A Peierls distortion of the Hubbard model on the chain of linked squares at n = 1

Spin-½ electrons move on an infinite one-dimensional lattice with sites A, B, C, D, E, F, G and L in each cell. Each cell's bonds, with the far end's cell offset in brackets, are of two types:
  α (in squares): A–B, A–C, B–D, C–D, E–F, E–G, F–L, G–L, with t = 1
  β (links): D–E, L–A(1), with t = 0.5
Coordination numbers are 3 for A, D, E and L, and 2 for B, C, F and G.

  H = −Σ_bonds t T_ij + Σ_sites (U/2) q_i²,

with T_ij = Σ_σ (c†_iσ c_jσ + h.c.) and q_i = n_i − 1. Here U = 4. There is n = 1 electron per site, and e is the ground-state energy per site. A static distortion multiplies t by 1 + u on A–B, A–C, F–L and G–L, and by 1 − u on B–D, C–D, E–F and E–G, at an elastic cost Ku² per site, with |u| ≤ 1. For which K does the minimum of Φ = e(u) + Ku² provably lie at u ≠ 0, and where?

Bounds on e, Φ and |u| are rounded outwards (lower ones down, upper ones up), and the limits on K down. Gaps come from the printed numbers.

Lower bounds come from Anderson's argument. In a symmetry-averaged state equivalent terms have equal means, so one cell of H has the same mean as any cluster operator h with the same total coefficient for each type of term. That mean is at least the lowest level of h over all particle numbers, or the sum of these if several clusters share h. The equivalent sites are A ~ D ~ E ~ L and B ~ C ~ F ~ G. At u ≠ 0 only the symmetries that keep the distortion count, so some types split. The coefficients are optimized on the sites A0 B0 D0 E0 (I) and F0 G0 L0 A1 (II), and then on D0 E0 F0 G0 L0 A1 B1 C1, there with T_ij and S_i·S_j allowed on further pairs (S_i the spin at i), in 4 s a point. Sites are named by position, so B1 is site B of cell 1. Upper bounds are from matrix-product states of bond dimension up to 56. The gap between the two is given relative to the energy 0.5427 that the undistorted trial state gains over uncorrelated sites, filled at random so as to minimize just the on-site terms. These have energy 0.

At u = 0, with sites numbered from 1 as listed, the coefficients on four sites round to
  h on I = −1.59 T_12 − 1.63 T_23 − 0.03 T_34 + 0.25 q_1² + 0.41 q_3² − 0.01 q_4² + 6.02 q_2².
  h on II = −4.78(T_13 + T_23)/2 − 0.97 T_34 + 7.38 q_3² − 0.03 q_4² + 1.98(q_1² + q_2²)/2.
With 0, 1, 2, … electrons the lowest levels are about 6.67, −0.15, −2.10, −2.283, −2.280, −2.283, −2.10, −0.15, 6.67 on I; 9.33, 0.41, −3.13, −3.745, −3.748, −3.745, −3.13, 0.41, 9.33 on II. The proved minima give e ≥ [−2.2827 − 3.7482]/8 ≥ −0.7539. A separate certificate, not shown, has less rounded coefficients, and its own minima over all particle numbers give −0.7535.

At u = 0.5, the coefficients on four sites round to
  h on I = −1.56 T_12 − 2 T_23 − 0.5 T_34 − 0.45 q_1² + 5.6 q_2² + 3.37 q_3² + 0.63 q_4².
  h on II = −4.44(T_13 + T_23)/2 − 0.5 T_34 + 4.46 q_3² − 0.01 q_4² + 2.4(q_1² + q_2²)/2.
The levels are about 9.15, 2.12, −1.86, −2.52, −2.631, −2.52, −1.86, 2.12, 9.15 on I; 6.85, 0.45, −3.15, −3.851, −3.852, −3.851, −3.15, 0.45, 6.85 on II. The proved minima give e ≥ [−2.6307 − 3.8518]/8 ≥ −0.8104. A separate certificate with less rounded coefficients gives −0.8103.

The table's other lower bounds, including all those on 8 sites, come from separate certificates that are not shown. Unless stated otherwise, what follows uses the better lower bound in each row.
u | lower bound, 4 sites | lower bound, 8 sites | upper bound | gap
0 | −0.7535 | −0.5473 | −0.5427 | 0.85%
0.1 | −0.7921 | −0.5524 | – | –
0.2 | −0.7888 | −0.5669 | −0.5623 | 0.85%
0.3 | −0.7925 | −0.5909 | −0.5864 | 0.83%
0.4 | −0.8000 | −0.6237 | −0.6196 | 0.76%
0.5 | −0.8103 | −0.6645 | −0.6612 | 0.61%
0.6 | −0.8234 | −0.7121 | −0.7099 | 0.41%
0.8 | −0.8630 | −0.8218 | −0.8213 | 0.092%
1 | −0.9455 | −0.9452 | – | –

The lattice distorts if some trial state has Φ below the lower bound at u = 0:
  u = 0.2: (−0.5473 + 0.5623)/0.2² proves it for K < 0.375
  u = 0.3: (−0.5473 + 0.5864)/0.3² proves it for K < 0.434
  u = 0.4: (−0.5473 + 0.6196)/0.4² proves it for K < 0.451
  u = 0.5: (−0.5473 + 0.6612)/0.5² proves it for K < 0.455
  u = 0.6: (−0.5473 + 0.7099)/0.6² proves it for K < 0.451
  u = 0.8: (−0.5473 + 0.8213)/0.8² proves it for K < 0.428
So u ≠ 0 for every K < 0.455. The bound from four sites would reach K < 0.105. If the trial energy at u = 0 were exact, the limit would be 0.490.

A symmetry reverses u, and e is concave in u since H is linear in it. So between grid points e lies above the chords of the lower bounds. At K = 0.36 the best trial state has Φ ≤ −0.8213 + 0.36 × 0.8² ≤ −0.5909.
range of u | slope of the chord | Φ is at least | verdict
0 to 0.1 | −0.051 | −0.5492 | excluded
0.1 to 0.2 | −0.145 | −0.5525 | excluded
0.2 to 0.3 | −0.24 | −0.5585 | excluded
0.3 to 0.4 | −0.328 | −0.5661 | excluded
0.4 to 0.5 | −0.408 | −0.5745 | excluded
0.5 to 0.6 | −0.476 | −0.5825 | excluded
0.6 to 0.8 | −0.5485 | −0.5920 | possible
0.8 to 1 | −0.617 | −0.5926 | possible
Solving for the crossings, and rounding outwards, leaves 0.7 ≤ |u| ≤ 0.93.

At K = 0.25, u = 0.8 gives Φ ≤ −0.6613, which leaves 0.79 ≤ |u| ≤ 1. At K = 0.7, u = 0 gives Φ ≤ −0.5427, which leaves |u| ≤ 0.17. At K = 2, u = 0 gives Φ ≤ −0.5427, which leaves |u| ≤ 0.07.